Barta's bound for the XXZ model on a 20-site fragment of the simple cubic lattice

For 20 spins 1/2, H = Σ (SᵢˣSⱼˣ + SᵢʸSⱼʸ + 0.5 SᵢᶻSⱼᶻ) over 34 bonds: 1–3, 1–5, 2–4, 2–8, 3–9, 4–12, 5–6, 5–9, 5–13, 6–7, 6–10, 6–14, 7–8, 7–11, 7–15, 8–12, 8–16, 9–10, 9–17, 10–11, 10–18, 11–12, 11–19, 12–20, 13–14, 13–17, 14–15, 14–18, 15–16, 15–19, 16–20, 17–18, 18–19, 19–20. Bound the lowest energy E with total Sᶻ = 0, and the step from E to the lowest energy with Sᶻ = 1.

Bounds are rounded outwards (lower ones down, upper ones up) unless marked “about”, and the stars' minima are rounded down. Errors and the step's range come from the printed bounds.

Rotating the sublattice {1,4,6,8,9,11,13,15,18,20} by π about z (Marshall) makes every exchange element −1/2, so E ≥ min Hψ/ψ for any ψ > 0 on the 184,756 configurations with 10 spins down. If a counts antiparallel bonds, ψ = 1 has Hψ/ψ = 4.25 − 0.75a. As a is at most 34 and averages 34×2×10×10/(20×19) = 340/19, −21.25 ≤ E ≤ −9.171.

Take ψ = tᵃ with t = 1.17. Exchanging an antiparallel bond's spins adds −½t^(the change in a) to the diagonal energy. The worst configuration at 13 of the 26 values of a:
a | configurations | down spins of the worst | Hψ/ψ
34 | 2 | {2,3,5,7,10,12,14,16,17,19} | −4.25 − ½(2t⁻² + 6t⁻⁴ + 8t⁻⁵ + 18t⁻⁶) ≥ −11.915
30 | 28 | {1,2,6,7,9,12,13,16,18,19} | −3.25 − ½(10t⁻² + 4t⁻³ + 10t⁻⁴ + 4t⁻⁵ + 2t⁻⁶) ≥ −12.122
28 | 160 | {1,4,6,8,9,11,13,16,18,19} | −2.75 − ½(t² + 2t + 1 + 9t⁻² + 2t⁻³ + 7t⁻⁴ + 2t⁻⁵ + 4t⁻⁶) ≥ −12.120
26 | 662 | {2,3,5,6,11,12,14,16,17,19} | −2.25 − ½(4t² + 12t⁻² + 8t⁻³ + 2t⁻⁴) ≥ −12.403
24 | 2702 | {1,2,6,9,11,12,14,15,16,17} | −1.75 − ½(2t² + 2t + 4 + 2t⁻¹ + 14t⁻²) ≥ −12.258
22 | 8688 | {1,2,9…16} | −1.25 − ½(8t² + 2 + 4t⁻¹ + 8t⁻²) ≥ −12.358
20 | 19,646 | {2,3,9…16} | −0.75 − ½(10t² + 2t + 2 + 2t⁻¹ + 4t⁻²) ≥ −12.081
18 | 26,614 | {3,4,9…16} | −0.25 − ½(12t² + 4t + 2) ≥ −11.804
16 | 21,568 | {3,4,7,9,11…15,17} | 0.25 − ½(4t³ + 12t²) ≥ −11.167
14 | 10,016 | {2,3,7,8,9,10,15,16,17,18} | 0.75 − ½(2t⁶ + 2t⁴ + 10t²) ≥ −10.534
12 | 2636 | {2,3,5,6,7,8,13,14,15,16} | 1.25 − ½(5t⁶ + 2t⁴ + 2t² + 2 + t⁻²) ≥ −9.771
10 | 414 | {1,2,5,6,7,8,13,14,15,16} | 1.75 − ½(6t⁶ + 2t⁴ + 2t²) ≥ −9.189
8 | 94 | {2,4,5,6,9,10,13,14,17,18} | 2.25 − ½(4t⁶ + 4t⁴) ≥ −6.629
The other values of a give at least −12.086, so E ≥ −12.403. Raising t worsens the row a = 22, and lowering it a = 26. Numerically, those values of a hold 14% and 6.5% of the true state's weight.

For comparison, a star of d bonds with Sᶻ = m has its lowest level at −Δ/4 − ½√((d+1)²/4 + (Δ² − 1)m²) if |m| ≤ (d − 1)/2, where Δ = 0.5 is the zz coupling. Its polarized states, at Δd/4, lie higher. H is the sum of the stars of 2, 3 and 4 bonds around {1,4,6,8,9,11,13,15,18,20}, with the minima −0.125 − ½√(1.5² − 0.75×0.5²), −0.125 − 4/4 and −0.125 − ½√(2.5² − 0.75×0.5²), so E ≥ −2×0.844 − 2×1.125 − 6×1.357 = −12.08.

The eigenvector certifies −10.81261 ≤ E ≤ −10.81260. Barta's and Rayleigh's bounds, each optimized, with parameters counted after symmetry and errors relative to that upper end:
  tᵃ (1 parameter, 0.6 s): −12.367 (14%) and −10.452 (3.3%)
  a factor per bond (12 parameters, 0.8 s): −11.905 (10%) and −10.572 (2.2%)
  + pairs at distance 2 (26 parameters, 2 s): −11.563 (6.9%) and −10.727 (0.79%)
  + all pairs (50 parameters, 6 s): −11.347 (4.9%) and −10.784 (0.26%)
Rayleigh's best t is about 1.227, and at its unrounded value Barta's bound is about −12.7.

With 9 spins down, such functions give [−11.076, −10.579]. So by them alone the step lies between −11.076 + 10.784 = −0.292 and −10.579 + 11.347 = 0.768, which doesn't even show its sign. That sector's eigenvector certifies [−10.59802, −10.59801], and the two eigenvectors narrow the difference to [0.21458, 0.2146].